Band bottom of a hexagonal array of antidots with space group P6₂

A particle in the infinite continuum has H = −∇²/(4π²) + V. The cell is spanned by two unit vectors 120° apart and a perpendicular one of length 1.6. With centres in fractional coordinates, V = 0.6 in balls of radius 0.14 centred at (0.3, 2/3, 1/2), (1/3, 19/30, 1/6), (11/30, 0.7, 5/6), (19/30, 0.3, 5/6), (2/3, 11/30, 1/6) and (0.7, 1/3, 1/2); and V = 0 elsewhere. Bound its least energy E₀.

Bounds are rounded outwards (lower ones down, upper ones up), and each term in a sum's upper bound is rounded up. Percentage widths come from the printed numbers.

The balls fill f = 6×(4π/3)×0.14³/(1.6×√3/2) ≈ 0.0497707 of the cell. So ⟨V⟩ ≈ 0.029862, its variance is σ² ≈ 0.017026, and 0 ≤ E₀ ≤ 0.02987. Wave vectors are listed in the reciprocal basis, so exp(2πi G·r) is periodic for integers G = (h, j, l), and |G|² = (4/3)[h² + hj + j² + (75/256)l²]. The ground state is periodic, and every wave but the constant has kinetic energy t = |G|² ≥ 0.390625. Temple's bound is ⟨V⟩ − σ²/(0.390625 − ⟨V⟩) ≥ −0.0174, no better than min V. Capping all those t at 0.390625 lowers H to 0.390625 + V minus 0.390625 times the projector on the constant. So E is a lower bound if 0.390625 + V − E is positive, with harmonic mean at least 0.390625. At E = 0.01191 that mean is 1/(0.0497707/0.978715 + 0.9502293/0.378715) ≈ 0.390634.

The Fourier coefficients are V(G) = V f F S, where F = 3(sin x − x cos x)/x³ at x = 2π|G| × radius, and S is the mean of exp(−2πi G·r) over the centres. Let w sum |V(G)|² over a set of equivalent G, so that by Parseval the w total σ². Among the first shells, it vanishes for (0, 0, 1) and (0, 0, 2). Off the constant, H ≥ t, so by the Schur complement any E below 0.390625 with Σ w/(t − E) ≤ ⟨V⟩ − E is a lower bound. Try E = 0.0255, with F and w calculated from unrounded values:

G | count | t | x | F | S | w | w/(t − 0.0255) ≤
(1, 0, 0) | 6 | 4/3 | 1.02 | 0.901 | −0.493 | 0.001053 | 0.000806
(1, 0, 1) | 12 | 331/192 | 1.15 | 0.873 | −0.092 − 0.049i | 8.82×10⁻⁵ | 0.000052
(1, 0, 2) | 12 | 139/48 | 1.50 | 0.793 | 0.092 − 0.049i | 7.28×10⁻⁵ | 0.000026
(0, 0, 3) | 2 | 225/64 | 1.65 | 0.753 | −1 | 0.001012 | 0.000290
(1, 1, 0) | 6 | 4 | 1.76 | 0.723 | 0.957 | 0.002558 | 0.000644
(1, 1, 1) | 12 | 281/64 | 1.84 | 0.699 | −0.011 − 0.019i | 2.42×10⁻⁶ | 0.000001

The remaining 0.01224, or 72% of σ², has t ≥ 931/192 and adds at most 0.002538. The total, 0.004357, is under ⟨V⟩ − E ≥ 0.004362, so E₀ ≥ 0.0255, which beats 0.01191.

Now keep all waves below t = Λ, and write [g] for a function's matrix in them. Schur's bound subtracts ([V²] − [V]²)/(Λ − E) from [V]. Capping the kinetic energy at Λ replaces [V] by [1/(Λ + V − E)]⁻¹ − Λ + E, since a positive g is at least [1/g]⁻¹. Either way, E is a lower bound if t plus that matrix has no eigenvalue below E.

waves | Λ | Ritz (upper) | Schur | capped | width/(⟨V⟩ − E₀) | time
1 | 0.391 | 0.030 | −0.013 | 0.011 | 727% | 4 ms
23 | 2.90 | 0.0291 | 0.0237 | 0.0245 | 176% | 7 ms
43 | 4.39 | 0.0282 | 0.0256 | 0.0258 | 92% | 12 ms
135 | 8.85 | 0.02750 | 0.02677 | 0.02679 | 27% | 87 ms
391 | 52/3 | 0.02727 | 0.02705 | 0.02705 | 8.4% | 0.7 s
989 | 31.1 | 0.02725 | 0.02713 | 0.02713 | 4.6% | 8.0 s

So 0.02713 ≤ E₀ ≤ 0.02725. The table's percentages take ⟨V⟩ − E₀ as 0.002612. From 135 waves on, the width falls about as Λ^−1.4. The Ritz state has kinetic energy 0.0024, and 4.1% of its weight in the balls, which fill 5.0%.

Second-order perturbation theory has Σw/t ≈ 0.000790 + 0.000051 + 0.000025 + 0.000288 + 0.000640 + 0.000001, plus at most 0.002525. Its energy, in [0.02554, 0.02807], isn't placed on either side of E₀ by these bounds.

At other strengths:

V scaled by | ⟨V⟩ | capped, one wave | E₀ from 391 waves
−1 | −0.02986 | −0.25511 | [−0.03326, −0.03295]
0.25 | 0.00747 | 0.00544 | [0.007277, 0.007293]
1 | 0.02986 | 0.01191 | [0.02705, 0.02727]
4 | 0.11945 | 0.01682 | [0.0839, 0.0863]